Delsarte–Yudin bounds for 27 axes on ℝP³ with the Gaussian core exp(−6r²)

N = 27 undirected axes in ℝ⁴ act as classical particles. Two at an angle θ have the distance r = sin θ. (As unit quaternions they are orientations of a rigid body, and θ is half the rotation angle.) The energy E sums exp(−6r²) over all 351 pairs, and E₀ is its minimum.

Bounds are rounded outwards (lower ones down, upper ones up). Gaps come from the printed bounds, and shares of the gap are rounded so that they add up.

With t = cos²θ, a pair has f(t) = exp(6t − 6). The zonal polynomials of ℝP³ are P₁ = (4t − 1)/3, P₂ = (16t² − 12t + 1)/5, P₃ = (64t³ − 80t² + 24t − 1)/7, P₄ = (256t⁴ − 448t³ + 240t² − 40t + 1)/9, … By the addition theorem, each structure factor S_k = 1 + (2/27) Σ_pairs P_k(t) is a sum of squares. For h = Σ c_k P_k,
E = 364.5 c₀ − 13.5 h(1) + Σ_pairs (f − h) + 13.5 Σ_(k≥1) c_k S_k,
so E₀ ≥ 364.5 c₀ − 13.5 h(1) if h ≤ f and c₁, c₂, … ≥ 0.

Where should h touch f? The uniform moments are ⟨t^j⟩ = 1/4, 1/8, 5/64, 7/128, … If S₁ to S_m vanished, a particle's 26 partners would have Σ t^j = 27⟨t^j⟩ − 1 = 23/4, 19/8, 71/64, 61/128, … up to j = m. Rule m, the Gauss or Radau quadrature for these sums, puts w partners at each root t of a polynomial. As f's derivatives are nonnegative, its Hermite interpolant there is an h ≤ f. Each has c_k ≥ 0, and proves E₀ ≥ 13.5 Σ w f. The last column is the rule's own 1 + Σ w P_(m+1)(t), which no real configuration can make negative. All entries are calculated from the unrounded t and w.
m | polynomial | t (w) | f(t) | lower bound | S_(m+1)
1 | 104t − 23 | 0.221 (26) | 0.009343 | 3.27 | −3.5
2 | t(46t − 19) | 0 (12.08), 0.413 (13.92) | 0.002479, 0.02955 | 5.957 | −1.2
3 | 272t² − 144t + 7 | 0.054 (15.69), 0.475 (10.31) | 0.003430, 0.04292 | 6.700 | 1.4
At m = 4, the rule has a root outside (0, 1). Rule 3 has S₅ = 2.9, S₆ = −1.2, S₇ = 1.6, S₈ = 1.2, S₉ = 1.4.

For an explicit h of degree 3, round the nodes to 0.05, 0.05, 0.5, 0.5 (doubled where h is tangent). Calculated unrounded and shown to 5 decimals, f's divided differences are
order 0: 0.00335, 0.00335, 0.04979, 0.04979
order 1: 0.02008, 0.1032, 0.29872
order 2: 0.18473, 0.43449
order 3: 0.55503
h = 0.00335 + 0.02008(t − 0.05) + 0.18473(t − 0.05)² + 0.55503(t − 0.05)²(t − 0.5)
= 0.00211 + 0.03074t − 0.14829t² + 0.55503t³
= 0.03462 + 0.1738 P₁ + 0.17047 P₂ + 0.06071 P₃.
Here f − h = (t − 0.05)²(t − 0.5)² f⁽⁴⁾(ξ)/24 ≥ 0, h(1) = 0.4396 and E₀ ≥ 6.68.

Rule 3 violates S₆ ≥ 0. Linear programs go further, with h ≤ f proved in interval arithmetic.
degree | k > 3 held at S_k ≈ 0 | nearest shells t (w) with w ≥ 0.01, uncertified | lower bound | next S_k ≤ −0.002 (k ≤ 16) | seconds
6 | 6 | 0 (5.31), 0.095 (10.95), 0.483 (9.75) | 6.750 | – | 0.03

The best of 1000 numerical descents has, numerically, 12 kinds of site, with t from 9×10⁻⁵ to 0.618. Its verified energy gives 6.750 ≤ E₀ ≤ 6.900. Relative to the upper bound, the gap is 53% at degree 1, 14% at 2, 2.9% at 3 and 2.2% at 6.

Of the remaining gap of 0.150, Σ (f − h) supplies 61.8% (all shares are uncertified, and from unrounded values). Here the trial's pairs are assigned to the relaxed optimum's nearest shell in t:
r | partners, relaxed | partners, trial | share of gap
0.719 | 9.75 | 9.33 | 42.8%
0.951 | 10.9 | 8.81 | 16.5%
1.000 | 5.31 | 7.85 | 2.5%
The S_k supply 38.2%. Forbidding P_k at degree 6 adds the last column to the relative gap. A 0 means zero within the solvers' tolerance.
k | c_k | relaxed S_k | trial S_k | share of gap | loss
1 | 0.169 | 0 | 0.0014 | 2.2% | 82%
2 | 0.162 | 0 | 0.0077 | 11.3% | 46%
3 | 0.0572 | 0 | 0.019 | 9.9% | 11%
4 | 0 | 1.6 | 1.8 | 0% | 0
5 | 0 | 2.2 | 1.6 | 0% | 0
6 | 0.00358 | 0 | 0.46 | 14.8% | 0.71%

No slack term can exceed the gap, so a ground state has every r ≥ 0.38 (by interval bounds on the last f − h; the trial's least is 0.618) and S₁ ≤ 0.150/(13.5c₁) ≤ 0.066.